A particle in a floor plan of 13 rectangles

· · · A · ·
· · B C · ·
· · D E F G
· H I J · ·
K L M · · ·

The columns are 4, 4, 1, 2, 2 and 4 wide, and the rows, from the top, 1, 3, 4, 1 and 1 high. Bound the lowest eigenvalue λ of the continuum −∇² in the lettered region, with ψ = 0 on its walls. Then bound the probabilities of some well-occupied rectangles.

Bounds, including those on probabilities, are rounded outwards (lower ones down, upper ones up). Gaps and the probabilities' ranges come from the printed bounds.

Enlarging the region lowers λ, so the enclosing 17×10 box gives λ ≥ π²(1/289 + 1/100) ≥ 0.1328. Rounding it into a disc of the same area 63 also lowers it (Faber–Krahn), so λ ≥ 2.4048²π/63 ≥ 0.2883. Along a wall-to-wall chord of length ℓ, the kinetic energy is at least π²/ℓ² per unit probability. Summed over the axis-parallel chords through a point, 1/ℓ² is 1/81 + 1/81 = 2/81 in D, E and M; 1/81 + 1/49 = 130/3969 in I and J; 1/81 + 1/16 = 97/1296 in F and G; 1/81 + 1/9 = 10/81 in B and C; 1/81 + 1/4 = 85/324 in A and L; 1/49 + 1/4 = 53/196 in H; and no less in K. So λ ≥ 2π²/81 ≥ 0.2436.

The inscribed 9×4 rectangle DEFG gives λ ≤ 97π²/1296 ≤ 0.7387. A better trial state mixes the normalized ground states of two rectangles, each extended by zero: u₁ on DEFG (9×4, level 0.7387) and u₂ on BCDEIJ (3×8, level 1.251). Where they overlap, (∫uᵢuⱼ, ∫∇uᵢ·∇uⱼ) is (0.280, 0.0776) for u₁u₂. These are rounded to the safe side, and ψ = 5u₁ + u₂ has ∫ψ² ≥ 28.8 and ∫|∇ψ|² ≤ 20.4945, so λ ≤ 0.7117.

Hersch's method gives each shared edge its own number p, and adds p∫ψ² over that edge to the energy on one side and −p∫ψ² on the other, which changes nothing in total. Each rectangle then separates into intervals with these Robin coefficients at their ends (∞ at walls), and λ is at least the lowest rectangle's level. The table gives each interval's two coefficients and its ground state, with rounded constants and coordinates measured within the rectangle, and adds up the exact levels, each rounded down.

rectangle | x ends: ground state | y ends: ground state | level ≥
A | (∞, ∞): sin(πx/2) | (−1.54, ∞): sinh(1.34(1−y)) | 2.467 − 1.806 = 0.661
B | (∞, −0.79): sin(0.777x) | (−0.3, ∞): sin(0.181(3−y)) | 0.604 + 0.032 = 0.636
C | (0.79, ∞): sin(1.10(2−x)) | (−0.76, 1.54): sinh(0.754(3−y) + 0.54) | 1.204 − 0.570 = 0.634
D | (∞, −0.83): sin(0.702x) | (0.37, 0.3): cos(0.368y − 0.79) | 0.492 + 0.135 = 0.627
E | (0.83, 0.14): cos(0.592x − 0.95) | (1.14, 0.76): sin(0.526y + 0.43) | 0.350 + 0.276 = 0.626
F | (−0.14, 0.23): sin(0.110(2−x) + 0.45) | (∞, ∞): sin(πy/4) | 0.012 + 0.616 = 0.628
G | (−0.23, ∞): sin(0.121(4−x)) | (∞, ∞): sin(πy/4) | 0.014 + 0.616 = 0.630
H | (∞, −1.66): sinh(1.66x) | (0.51, ∞): sin(1.84(1−y)) | −2.756 + 3.389 = 0.633
I | (1.66, −0.57): sin(0.324x + 0.19) | (1.9, −0.37): sin(0.735y + 0.37) | 0.105 + 0.540 = 0.645
J | (0.57, ∞): sin(1.04(2−x)) | (∞, −1.14): sinh(0.657y) | 1.074 − 0.432 = 0.642
K | (∞, −3.04): sinh(3.04x) | (∞, ∞): sin(πy) | −9.242 + 9.869 = 0.627
L | (3.04, −0.84): sinh(0.839x + 0.28) | (∞, −0.51): sin(1.15y) | −0.704 + 1.333 = 0.629
M | (0.84, ∞): sin(1.97(1−x)) | (∞, −1.9): sinh(1.80y) | 3.893 − 3.236 = 0.657

Hence λ ≥ 0.626, set by E. Subdividing tightens this. Each row below uses the optimal p on its grid for the lower bound, and Rayleigh–Ritz with piecewise biquadratic functions for the upper one. Graded parts grow as 1:3:5:… from both ends.

parts per side | numbers p | functions | lower | upper | gap/upper | time
1 | 15 | 31 | 0.628 | 0.676 | 7.1% | 9 ms
2 equal | 82 | 165 | 0.638 | 0.670 | 4.8% | 20 ms
4 equal | 372 | 745 | 0.650 | 0.666 | 2.4% | 50 ms
8 equal | 1576 | 3153 | 0.6573 | 0.6639 | 0.99% | 0.3 s
8 graded | 1576 | 3153 | 0.6602 | 0.6633 | 0.47% | 0.3 s
16 graded | 6480 | 12961 | 0.66227 | 0.66316 | 0.13% | 0.6 s

The certificate's 0.626 closes 90% of the gap between Faber–Krahn's 0.2883 and the upper bound 0.66316.

Add a potential ±v where the ground state has probability P. As a trial state it gives λ(±v) ≤ λ ± vP, so with λ ≤ 0.66316, Hersch's lower bounds on λ(+v) and λ(−v) confine P.

place | v | λ(+v) ≥ | λ(−v) ≥ | proved range of P | best trial state
E | 0.05 | 0.67974 | 0.64185 | 33.1% to 42.7% | 37.7%
F | 0.1 | 0.69632 | 0.62376 | 33.1% to 39.4% | 36.3%
G | 0.05 | 0.67081 | 0.65072 | 15.3% to 24.9% | 20.2%